From density inequalities to an energy bound: Bk⁴³⁺

Bk⁴³⁺ (xenon-like berkelium) has 54 electrons and a fixed nucleus, with H = Σᵢ(−½∇ᵢ² − 97/rᵢ) + W (continuum, nonrelativistic, atomic units), where W sums 1/rᵢⱼ over 1431 pairs. A state with density ρ has kinetic energy T ≥ K∫ρ^(5/3) with K = 2.235 (Lieb–Thirring, with Frank, Hundertmark, Jex and Nam's constant), and ⟨W⟩ ≥ D(ρ) − C∫ρ^(4/3) with C = 1.68 (Lieb–Oxford), where D is the Hartree energy. Use them to bound Bk⁴³⁺'s lowest energy E.

Bounds are rounded outwards (lower ones down, upper ones up). Gaps and percentages come from the printed numbers.

The Hartree–Fock determinant [Kr] 4d¹⁰ 4f⁸ ⁷F gives E ≤ −28024. It has T = 28025 against K∫ρ^(5/3) = 20788, and a repulsion 403 below its Hartree energy against the allowance C∫ρ^(4/3) = 877 (ρ spherically averaged). So Lieb–Thirring gives away 7237, or 26% of T, and Lieb–Oxford 474.

Without W, Lieb–Thirring gives E ≥ −1.471 × 97² × 54^(1/3) ≥ −52315, where the exact shells give −97²(2/2 + 8/8 + 18/18 + 26/32) ≥ −35872. To keep W, use D(ρ) ≥ ∫Vρ − D(σ), which drops D(ρ − σ) ≥ 0. Here σ is a sum of Gaussians of charges q and radii a, with the potential V = Σq erf(r/a)/r. Then E ≥ 54μ − D(σ) + ∫min[Kρ^(5/3) − Cρ^(4/3) − (97/r − V + μ)ρ], minimized over ρ at each point. With (q, a) = (0.76, 0.0046), (4.4, 0.022), (15.8, 0.068), (33.3, 0.19) and μ = −92, E ≥ −42625. That is still 6753 below the bare shells.

Instead, apply Lieb–Thirring only to a share ε of T, just to tame the concave term, and keep the rest exact. As f(ρ) = εKρ^(5/3) − Cρ^(4/3) ≥ −C²ρ/(4εK), that costs about εT + 54C²/(4εK) = 28025ε + 17.0/ε, which suggests ε ≈ 0.025. The full bound is best at ε = 0.024, which leaves 54 electrons in h = −0.488∇² − 97/r + V − C²/(0.096K), a shift of about 13.2. Then (q, a) = (1.2, 0.0088), (5, 0.034), (14.9, 0.092), (32.9, 0.25) gives D(σ) ≤ 7306.99 (the unrounded sum of self-energies near 65.3, 293, 963, 1727 and cross terms near 193, 218, 178, 857, 736, 2076) and, per electron, the lower bounds 1s² −4262.87, 2s² −804.28, 2p⁶ −780.74, 3s² −259.03, 3p⁶ −247.74, 3d¹⁰ −226.90, 4s² −116.06, 4p⁶ −110.82, 4d¹⁰ −101.19, 4f⁸ −88.29, so E ≥ −21707.50 − 7306.99 ≥ −29015.

A better line under f is a tangent to its convex envelope g, taken at the local value of σ: f(ρ) ≥ g(σ) + g′(σ)(ρ − σ). For ε = 0.034, g = f above ρ = (C/(2εK))³ = 1351, where the determinant has about 15 electrons. Now h = −0.483∇² − 97/r + V + g′(σ), with (q, a) = (0.19, 0.0048), (1.2, 0.011), (5, 0.036), (15, 0.093), (32.7, 0.25). The tables give its terms at a few radii (adding V's parts as rounded), and then its filled levels beside the unscreened ones.

r | σ | V | g′(σ)
0.01 | 96400 | 19 + 96 + 153 + 181 + 148 = 597 | 164
0.02 | 23600 | 9 + 59 + 142 + 179 + 147 = 536 | 40.0
0.05 | 5670 | 4 + 24 + 95 + 166 + 146 = 435 | 0.328
0.1 | 1380 | 2 + 12 + 50 + 131 + 140 = 335 | −9.24
0.2 | 231 | 0.9 + 6.0 + 25.0 + 74.8 + 121.3 = 228.0 | −9.29
0.5 | 6.88 | 0.4 + 2.4 + 10.0 + 30.0 + 65.1 = 107.9 | −9.29

subshell | electrons | −97²/(1.932n²) | determinant's orbital energy | level ≥
1s | 2 | −4870 | −4211 | −4158.97
2s | 2 | −1218 | −797 | −791.98
2p | 6 | −1218 | −774 | −771.29
3s | 2 | −541 | −252 | −254.32
3p | 6 | −541 | −241 | −244.00
3d | 10 | −541 | −220 | −224.71
4s | 2 | −304 | −107 | −112.20
4p | 6 | −304 | −102 | −107.25
4d | 10 | −304 | −91.7 | −98.00
4f | 8 | −304 | −79.0 | −85.23

With D(σ) ≤ 7345.00 (the unrounded sum of self-energies near 3.00, 52.2, 277, 965, 1706 and cross terms near 21.4, 29.5, 34.5, 28.0, 180, 217, 177, 849, 730, 2075) and ∫[σg′(σ) − g(σ)] ≤ 232.44, E ≥ −21279.12 − 7345.00 − 232.44 ≥ −28857. Other shares, with σ refitted, give:

ε | constant shift: E ≥ | tangent: E ≥ | gain
0.009 | −29770 | −29766 | 4
0.02 | −29041 | −28969 | 72
0.07 | −29948 | −29044 | 904
0.1 | −30865 | −29271 | 1594

Evaluating each step in the determinant splits the gap (uncertified):

step | constant, ε = 0.024 | tangent, ε = 0.034
Lieb–Oxford | 474 | 474
Lieb–Thirring on εT | 174 | 246
replacing f by a line | 332 | 103
D(ρ − σ) | 1 | 1
the rest (orbital relaxation, mesh and rounding) | 10 | 9

The pointwise, constant and tangent bounds miss the determinant by 52%, 3.5% and 3.0% of its energy. In the last, Lieb–Oxford causes 57% of the gap. The bound −28857 closes 89% of the bare shells' gap. Onsager's smearing, which needs no share of T, gives the best bound, E ≥ −28407. The pointwise, constant and tangent bounds took 0.5, 0.9 and 6 seconds, but the constant one started from the σ of Onsager's bound, which took 4.